Whole electrons as constraints: HCSi as the Si–C bond stretches, (7e, 7o)

The model geometry is linear, with these bond lengths in Å: Si–C 1.69; C–H 1.09. From there Si–C is set to r = 1.69, 3.4, 4.2 and 5.4 Å, the pieces moving rigidly. At each point H is the Coulomb Hamiltonian of 7 electrons in the 7 active orbitals of a ²B₁ CASSCF/cc-pVDZ solution, with 7 inner orbitals (5 a₁, 1 b₁, 1 b₂) kept full. This finite model is defined by its integrals in double precision, and its lower bounds say nothing about the continuum.

The active orbitals are rotated to diagonalize their Löwdin population on one side of the bond, A (C and H), assigned to A if that exceeds ½, and made natural within each side. At 5.4 Å, A has orbitals 1, 2 and 3 of these (C2v labels):
1 (a₁): σ on C; C 2p 54%, C 2s 41%
2 (b₂): C 2pπ
3 (b₁): C 2pπ
4 (a₁): Si 3sσ
5 (b₂): Si 3pπ
6 (a₁): Si 3pσ
7 (b₁): Si 3pπ

E(r) is H's lowest doublet eigenvalue, in millihartree (mEh) from −327.326 hartree, and the stretching energy is E(5.4 Å) − E(1.69 Å). Do the density-matrix lower bounds share out fractions of an electron, and what does it buy to forbid that?

Energy bounds are rounded outwards (lower ones down, upper ones up). The gaps and percentages that follow come from the printed numbers, and are rounded up where marked ≤.

⟨H⟩ is linear in the one- and two-electron density matrices (the moments), so its minimum under conditions that every state obeys is a lower bound, here certified in interval arithmetic. The minimizing moments are called the optimum. With annihilators a, occupations n = a†a and their total N, ⟨B†B⟩ ≥ 0 for any linear combination B of monomials aa (D), a†a† (Q) or a†a (G). For aaa (T1) or a†aa (T2), the three-electron terms cancel in ⟨B†B + BB†⟩ ≥ 0. With S_z = S = 1/2, the sum rules are ⟨X(N↑ − 4)⟩ = ⟨X(N↓ − 3)⟩ = ⟨XS₊⟩ = 0 for X = 1 or a†a.

A count K, meaning a sum of occupations with integer coefficients, has integer eigenvalues, so ⟨(K − j)(K − j − 1)⟩ ≥ 0 for every whole j. This cut is linear in the moments. It says that if ⟨K⟩ has the fractional part f, then K's variance is at least f(1 − f), where G only asks for 0.

Full CI gives a numerically exact trial state Ψ, and a stretching energy of 186.81 mEh. Each lower bound below is followed by its gap to the trial energy, as a share of that. N_A counts the active electrons on A, and is listed by its mean and variance (rounded and uncertified). A ! marks a variance that no state could have.
r | E ≤ | N_A in Ψ | E ≥ by DQG | its N_A | E ≥ by DQG+T1+T2 | its N_A
1.69 Å | −0.121 | 3.106, 0.673 | −20.2 (11%) | 3.133, 0.600 | −0.734 (0.33%) | 3.106, 0.668
3.4 Å | 177.569 | 3.058, 0.079 | 166.58 (5.9%) | 3.092, 0.083 | 177.059 (0.27%) | 3.061, 0.080
4.2 Å | 185.609 | 3.007, 0.010 | 180.00 (3.0%) | 3.020, 0.013 ! | 185.565 (0.024%) | 3.007, 0.010
5.4 Å | 186.689 | 3.000, 0.000 | 182.20 (2.4%) | 3.001, 0.001 | 186.688 (≤ 0.00054%) | 3.000, 0.000
At 5.4 Å neither optimum clearly breaks the cut for N_A, but other counts can still be too sharp.

At 5.4 Å, Ψ has the leading weights |1112110⟩ 0.9783, |1110112⟩ 0.0185, |1111102⟩ 0.0028, |2112100⟩ 0.0003 (digits are occupations), and the mean occupations 1.00, 1.00, 1.00, 1.96, 1.00, 1.00, 0.04. The DQG optimum has 1.00, 1.00, 1.00, 1.93, 1.00, 1.00, 0.07. A search over coefficients 0 and ±1 now adds, at first one at a time, cuts that are violated by over 0.001 (n with no arrow counts both spins). Each line describes the optimum under the cuts above it, only the first few are shown, and a sum marked ≈ was taken before rounding. From DQG, each line's cut is the best of up to six tried.

From DQG, where E ≥ 182.20:
K = n₁ + n₃ + n₄↓ + n₅↑ + n₇↓ − n₄↑ − n₇↑ has the mean 2.358 and the variance 0.169, below 0.358×0.642 = 0.230 (in Ψ, 2.335 and 0.225). Imposing ⟨(K − 2)(K − 3)⟩ ≥ 0 gains next to nothing.
K = n₁ + n₃ + n₄↑ + n₅↓ − n₂ − n₄↓ has the mean 1.647 and the variance 0.162, below 0.647×0.353 = 0.228 (in Ψ, 1.666 and 0.225). Imposing ⟨(K − 1)(K − 2)⟩ ≥ 0 gives E ≥ 182.21, with 0.2% of the gap closed so far.

At 3.4 Å, the orbitals are 1 [σ on C, a₁], 2 [C 2pπ, b₁], 3 [C 2pπ, b₂], 4 [Si 3sσ, a₁], 5 [Si 3pπ, b₂], 6 [Si 3pσ, a₁] and 7 [Si 3pπ, b₁], with the first 3 on A. Ψ has the leading weights |1112110⟩ 0.890, |2112100⟩ 0.065, |1110112⟩ 0.018, |0112120⟩ 0.0096, and the mean occupations 1.07, 1.00, 0.99, 1.96, 1.01, 0.93, 0.05. The DQG optimum has 1.15, 0.98, 0.96, 1.92, 1.02, 0.86, 0.12.

From DQG, where E ≥ 166.58:
K = n₂↓ + n₃↓ + n₅↓ − n₆↑ has the mean 0.205 + 0.228 + 0.604 − 0.299 ≈ 0.737 and, from its terms' variances and covariances, the variance 0.163 + 0.176 + 0.239 + 0.210 + 2(0.002 − 0.121 − 0.051 − 0.137 − 0.073 + 0.067) ≈ 0.160, below 0.737×0.263 = 0.194 (in Ψ, 0.767 and 0.180). Imposing ⟨K(K − 1)⟩ ≥ 0 gives E ≥ 166.61, with 0.3% of the gap closed.
K = n₁ + n₆↓ − n₄↓ − n₇↓ has the mean 0.700 and the variance 0.182, below 0.700×0.300 = 0.210 (in Ψ, 0.683 and 0.232). Imposing ⟨K(K − 1)⟩ ≥ 0 gives E ≥ 166.64, with 0.5% of the gap closed so far.
K = n₁↓ + n₂↓ + n₆↓ − n₅↑ has the mean 0.744 and the variance 0.161, below 0.744×0.256 = 0.190 (in Ψ, 0.782 and 0.174). Imposing ⟨K(K − 1)⟩ ≥ 0 gains next to nothing.

The lower bounds after up to 113 such cuts each (at most 12 a round), with the share of each gap that the cut for N_A alone closes, and that all of them close (– if the search found none violated by over 0.001 at the start, or there was no gap):
r | DQG and cuts | N_A alone | all cuts | DQG+T1+T2 and cuts | N_A alone | all cuts
1.69 Å | −19.86 (11%) | – | 1.7% | −0.734 (0.33%) | – | –
3.4 Å | 167.00 (5.7%) | – | 3.8% | 177.059 (0.27%) | – | –
4.2 Å | 180.27 (2.9%) | 1.4% (E ≥ 180.08) | 4.8% | 185.565 (0.024%) | – | –
5.4 Å | 182.32 (2.3%) | – | 2.7% | 186.688 (≤ 0.00054%) | – | –

At 5.4 Å, DQG with cuts (18 s, the whole search included) is still looser than DQG+T1+T2 without (4.4 s). In this orbital space the stretching energy is at least 182.20 − (−0.121) = 182.321 mEh by DQG, and at least 186.688 − (−0.121) = 186.809 by DQG+T1+T2.